13 repelling beads joined by 22 springs

Classical beads a to m move in a plane. Each of the springs ab, ah, ak, al, bc, bm, cd, ci, ck, de, dj, ef, ek, em, fg, fl, gh, gj, gk, hi, ij, lm has the energy r²/2, and each of the 78 pairs of beads adds 1/r, r being their distance. Springs can cross. Enclose the lowest energy E₀.

Bounds are rounded outwards (lower ones down, upper ones up), the best c down, and energies in other dimensions up. Unless stated otherwise, gaps come from the printed bounds.

For any w > 0, 1/r ≥ m(w) − wr²/2 with m = (3/2)w^(1/3), and equality at w = 1/r³. Giving each pair a weight w leaves Σ m(w) plus a quadratic form in the positions, with the matrix Ω = L − L(w), where L is the springs' graph Laplacian and L(w) that of the weights. So Ω ⪰ 0 proves E₀ ≥ Σ m(w).

Equal weights. The degrees are 4, 3, 4, 3, 4, 3, 4, 3, 3, 3, 4, 3, 3, and det(λ − L) = λ(λ³ − 9λ² + 24λ − 17)(λ³ − 11λ² + 36λ − 35)²(λ³ − 13λ² + 52λ − 65). Its lowest nonzero root, 1.1206, must cover the eigenvalue 13w of L(w), so w = 0.0862 and E₀ ≥ 51.68.

Paths. There are 22, 38, 18 pairs at graph distances D = 1, 2, 3. Try w = c/D³. By Cauchy–Schwarz a pair's r² is at most D times the sum of r² along a shortest path, so it loads each spring there by c/D², shared equally among such paths. The loads, divided by c, are
ah bc de fg: 1 + 4/4 + (10/3)/9 = 2.3704
al ci em gj: 1 + 4/4 + (5/2)/9 = 2.2778
ak ck ek gk: 1 + 4/4 + 2/9 = 2.2222
bm dj fl hi: 1 + 3/4 + (5/2)/9 = 2.0278
ab cd ef gh: 1 + 3/4 + (13/6)/9 = 1.9907
ij lm: 1 + 2/4 + 2/9 = 1.7222
Loads up to 1 keep Ω ⪰ 0, so c ≈ 0.4219. The unrounded c gives m ≈ 1.1250, 0.5625, 0.3750 and E₀ ≥ 52.87. Testing Ω directly allows c = 0.5468, for 57.64.

Free weights. E is convex in the Gram matrix of the beads, so its minimum in 12 dimensions is easy to find, and its unrounded distances give the best w, here rounded down.
pairs | D | r | w | m | r in 2D
ab cd ef gh | 1 | 1.328 | 0.426 | 1.1287 | 0.93–1.09
ah bc de fg | 1 | 1.512 | 0.289 | 0.9917 | 1.58–1.98
ak ck ek gk | 1 | 1.274 | 0.483 | 1.1769 | 0.91–1.45
al ci em gj | 1 | 1.419 | 0.349 | 1.0561 | 1.59–1.62
bm dj fl hi | 1 | 1.347 | 0.408 | 1.1125 | 1.42–1.45
ij lm | 1 | 1.250 | 0.512 | 1.2000 | 1.08–1.09
ac ag ce eg | 2 | 1.891 | 0.147 | 0.7916 | 1.58–2.26
ae cg | 2 | 2.064 | 0.113 | 0.7252 | 0.99–2.66
af be ch dg | 2 | 1.961 | 0.132 | 0.7637 | 1.85–2.07
ai cm ej gl | 2 | 2.351 | 0.0769 | 0.6379 | 2.67–2.76
am cj el gi | 2 | 1.806 | 0.169 | 0.8293 | 1.20–2.35
bd bh df fh | 2 | 2.443 | 0.0685 | 0.6137 | 2.23–2.82
bi dm fj hl | 2 | 2.634 | 0.0547 | 0.5694 | 2.93–3.15
bk dk fk hk | 2 | 1.635 | 0.228 | 0.9164 | 1.07–1.85
bl di fm hj | 2 | 1.953 | 0.134 | 0.7676 | 1.04–2.33
ik jk kl km | 2 | 1.896 | 0.146 | 0.7898 | 2.05–2.06
ad bg cf eh | 3 | 2.686 | 0.0516 | 0.5584 | 1.73–3.29
aj cl ei gm | 3 | 2.790 | 0.046 | 0.5375 | 2.95–3.16
bf dh | 3 | 2.591 | 0.0575 | 0.5790 | 0.96–3.13
bj dl fi hm | 3 | 3.080 | 0.0342 | 0.4869 | 3.10–3.65
il im jl jm | 3 | 3.455 | 0.0242 | 0.4339 | 3.96–4.11
Ω has the diagonal 1.571, 1.048, 1.571, 1.048, 1.571, 1.048, 1.571, 1.048, 1.022, 1.022, 0.572, 1.022, 1.022, and exact elimination finds only the positive pivots 1.57, 0.838, 1.04, 0.787, 0.999, 0.689, 0.768, 0.375, 0.02, 0.005, 0.005, 0.02. So E₀ ≥ 61.65. Weights of 14 digits (0.01 s) give 61.70, and with the best of 150 descents in 2D,
61.70 ≤ E₀ ≤ 65.63.

Relative to the upper bound, the gap is 21% with equal weights, 19% with paths, 12% with the best c and 6.0% with free weights. The relaxed optimum spans 4 dimensions (numerically), with Σx² = 15.2, 6.27, 6.27, 0.373 along its principal axes. The trial has Σx² = 21.3, 10.6. Of the gap, from unrounded values, 4.9% is the quadratic form Ω, and the tangents lose 95.1%, led by the rows of bl (15.1%), bf (13.1%) and ae (10.0%). The best energies found in 1D (86.77) and in 3D (61.74) obey the same bound.